Two coupled potential curves

(a) A particle on the line with two internal states has H = −d²/dx² + [[V₁, C], [C, V₂]] (ħ²/2m = 1), with V₁ = x² + 2x, V₂ = 4x² − x + 1 and C = 5. Enclose its lowest energy E₀.
(b) As in (a), with V₂ = 4x² − 2x + 1.
(c) As in (a), with V₂ = 4x² − 6x + 1.

Bounds are rounded outwards (lower ones down, upper ones up). Gaps and percentages come from the rounded numbers as printed.

(a) Each channel obeys −d²/dx² ≥ W′ − W² with a W of its own. So with Uᵢ = Vᵢ + Wᵢ′ − Wᵢ², H ≥ E if U₁ > E and (U₁ − E)(U₂ − E) ≥ C² everywhere.

The uncoupled oscillators' W₁ = x + 1 and W₂ = 2x − 1/4 give the constants 0 and 47/16, so E₀ ≥ 47/32 − √((47/32)² + 25) > −3.743.

Take W₁ = 11x/12 + 1/3 and W₂ = 11x/6 + 7/24, and E = −10/3. Then
  U₁ − E = 23x²/144 + 25x/18 + 149/36 = (23/144)(x + 100/23)² + 103/92
  U₂ − E = 23x²/36 − 149x/72 + 3503/576
  (U₁ − E)(U₂ − E) − C² = 529x⁴/5184 + 5773x³/10368 + 6833x²/9216 − 1229x/10368 + 3547/20736 = (529/5184)(x² + 251x/92 − 1/5)² + (49/2160)(x − 31/196)² + 14677/88200
so E₀ ≥ −10/3 > −3.334.

Upper bound. Put exp(−a(x − bᵢ)²/2) in channel i, with overlap exp(−a(b₁ − b₂)²/4). For a = 4/3, b₁ = −1/3 and b₂ = −1/6, the channels' energies are 2/3 + 3/8 − 5/9 = 35/72 and 2/3 + 3/2 + 23/18 = 31/9, and their coupling is 5e^(−1/108). So E₀ ≤ 283/144 − √((71/48)² + 25e^(−1/54)) < −3.204.

So −3.334 ≤ E₀ ≤ −3.204, a gap of 9.8% of the height above the lower adiabatic curve's minimum (1.32). Numerically (uncertified) E₀ ≈ −3.2531. On the same scale the lower bounds −3.743 and −3.334 miss it by 37% and 6.1%, and the upper by 3.7%.

(b) The uncoupled oscillators' W₁ = x + 1 and W₂ = 2x − 1/2 give the constants 0 and 11/4, so E₀ ≥ 11/8 − √((11/8)² + 25) = 11/8 − √1721/8 > −3.811.

Take W₁ = W₂ = 4x/5, and E = −19/5. Then
  U₁ − E = 9x²/25 + 2x + 23/5 = (9/25)(x + 25/9)² + 82/45
  U₂ − E = 84x²/25 − 2x + 28/5
  (U₁ − E)(U₂ − E) − C² = 756x⁴/625 + 6x³ + 1684x²/125 + 2x + 19/25 = (756/625)x²(x + 625/252)² + (25/19)(x + 19/25)² + 940789x²/199500
so E₀ ≥ −19/5 = −3.8.

For a = 4/3, b₁ = −1/3 and b₂ = 0, the channels' energies are 2/3 + 3/8 − 5/9 = 35/72 and 2/3 + 3/2 + 1 = 19/6, and their coupling is 5e^(−1/27). So E₀ ≤ 263/144 − √((193/144)² + 25e^(−2/27)) < −3.174.

So −3.800 ≤ E₀ ≤ −3.174, a gap of 48% of the height above the lower adiabatic curve's minimum (1.31). Numerically (uncertified) E₀ ≈ −3.2195. On the same scale the lower bounds −3.811 and −3.800 miss it by 45% and 44%, and the upper by 3.5%.

(c) The uncoupled oscillators' W₁ = x + 1 and W₂ = 2x − 3/2 give the constants 0 and 3/4, so E₀ ≥ 3/8 − √((3/8)² + 25) = 3/8 − √1609/8 > −4.640.

Take W₁ = W₂ = 3x/4 − 1/4, and E = −9/2. Then
  U₁ − E = 7x²/16 + 19x/8 + 83/16 = (7/16)(x + 19/7)² + 55/28
  U₂ − E = 55x²/16 − 45x/8 + 99/16
  (U₁ − E)(U₂ − E) − C² = 385x⁴/256 + 365x³/64 + 919x²/128 − 927x/64 + 1817/256 = (x − 3/5)²[(385/256)(x + 961/385)² + 71179/12320] + (1/2)(x + 99/100)² + 23089/20000
so E₀ ≥ −9/2 = −4.5.

Take W₁ = 2x/3 − 1/6 and W₂ = 11x/6 − 5/6, and E = −37/10. Then
  U₁ − E = 5x²/9 + 20x/9 + 781/180 = (5/9)(x + 2)² + 127/60
  U₂ − E = 23x²/36 − 53x/18 + 1051/180
  (U₁ − E)(U₂ − E) − C² = 115x⁴/324 − 35x³/162 − 1139x²/2160 + 647x/3240 + 10831/32400 = (115/324)(x² − 7x/23 − 4/5)² + (383/49680)(x + 667/383)² + 7217/86175
so E₀ ≥ −37/10 = −3.7.

For a = 3/2, b₁ = 1/4 and b₂ = 1/2, the channels' energies are 3/4 + 1/3 + 9/16 = 79/48 and 3/4 + 4/3 − 1 = 13/12, and their coupling is 5e^(−3/128). So E₀ ≤ 131/96 − √((9/32)² + 25e^(−3/64)) < −3.527.

So −3.700 ≤ E₀ ≤ −3.527, a gap of 12% of the height above the lower adiabatic curve's minimum (1.41). Numerically (uncertified) E₀ ≈ −3.5868. On the same scale the lower bounds −4.640, −4.500 and −3.700 miss it by 75%, 65% and 8.0%, and the upper by 4.2%.